Three proposed lower bounds for masses 5, 1 and 1 and charges −1, −1 and 5

In the 3D continuum (ħ = 1), three particles with masses 5, 1 and 1 and charges −1, −1 and 5 have
H = p₁²/10 + p₂²/2 + p₃²/2 + 1/r₁₂ − 5/r₁₃ − 5/r₂₃.
E is the bottom of the spectrum at zero total momentum, with no exchange symmetry imposed.
Test these claims.
(a) p₃² = (p₁ + p₂)² ≤ 2p₁² + 2p₂² decouples the particles, with masses 5/11 and 1/3. Dropping the repulsion, E ≥ −(5/11)·5²/2 − (1/3)·5²/2.
(b) Give each attracted particle half of p₃²/2, for reduced masses 10/7 and 2/3, and drop the repulsion: E ≥ −(10/7)·5²/2 − (2/3)·5²/2.
(c) With reduced masses the bare state is exp(−25r₁₃/6 − 5r₂₃/2), where ⟨r₁₂⟩ ≤ 0.7175. Bazley's projection gives E ≥ −50/3 + min(1/0.7175, 75/16).

Final and intermediate bounds are rounded outwards (lower ones down, upper ones up), with their coefficients rounded in the safe direction and the masses around a fixed centre up. Gaps come from the printed bounds.

1. A trial state. Any state's mean energy bounds E from above. Put r₁₂ = x + y, r₁₃ = x + z, r₂₃ = y + z, with volume r₁₂r₁₃r₂₃ dx dy dz. For the weight exp(−αx − βy − γz), let Π = αβγ. In units of 1/Π³, the overlap (the integral of 1) is 2(α + β + γ)(αβ + αγ + βγ) − 4Π, and the integral of 1/r₁₂ is 2α²β² + (α + β + γ)Π. By parts, ψ = e^(−F) has ⟨p²⟩ = ⟨∇²F⟩/2. Take ψ = exp(−r₁₂ − 7r₁₃/2 − 3r₂₃/2).
ψ² has (α, β, γ) = (9, 5, 10), Π = 450 and overlap 2·24·185 − 4·450 = 7080. 1/r₁₂ gives 2·45² + 10800 = 14850, 1/r₁₃ gives 2·90² + 10800 = 27000 and 1/r₂₃ gives 2·50² + 10800 = 15800.
Then p₁² gives 14850 + (7/2)·27000 = 109350, p₂² gives 14850 + (3/2)·15800 = 38550 and p₃² gives (7/2)·27000 + (3/2)·15800 = 118200. The kinetic energy is 0.1·109350 + (1/2)·38550 + (1/2)·118200 = 89310 and the net attraction is −14850 + 5·27000 + 5·15800 = 199150.
Multiplying the exponents by λ gives ⟨H⟩ ≤ 12.6145λ² − 28.1285λ. At λ ≈ 1.115, E ≤ −28.1285²/(4·12.6145) ≤ −15.680.

2. A bound that holds. Since p₃² = (p₁ + p₂)² = 0.27p₁² − 27p₂²/73 + (100/73)(0.73p₁ + p₂)², the kinetic energy is at least that of masses 2.13 and 1.59 around a fixed centre. Without 1/r₁₂ the ground state is exp(−10.65r₁₃ − 7.95r₂₃), at −213/8 − 159/8 = −93/2, and the next level is 477/32 higher. The bare ground state has ⟨r₁₂⟩ = 3/21.3 + 3/15.9 − (3·10.65² + 7·10.65·7.95 + 3·7.95²)/(2·18.6³) ≤ 0.2424, so by Cauchy–Schwarz 1/r₁₂ is at least 1/0.2424 times its projector. That lifts this one state and leaves the next level where it is.
E ≥ −93/2 + min(1/0.2424, 477/32) = −25679/606 ≥ −42.375.

3. The claims.
(a) comes to −9.849 (rounded down), and is false: the trial state lies at least 5.831 below it. That raises the kinetic energy, where a lower bound has to lower it.
(b) comes to −26.191 (rounded down), and is sound. The two atoms don't commute, but a sum of operators is at least the sum of their minima.
(c) comes to −15.273 (rounded down), and is false: the trial state lies at least 0.407 below it. That state isn't an eigenfunction without repulsion. The term p₁·p₂ takes both signs, and a correlated state can make it negative.

Result: −26.191 ≤ E ≤ −15.680. Relative to the trial state's total binding, 15.680, the gaps are 170% (Bazley) and 67.0% (claim (b)).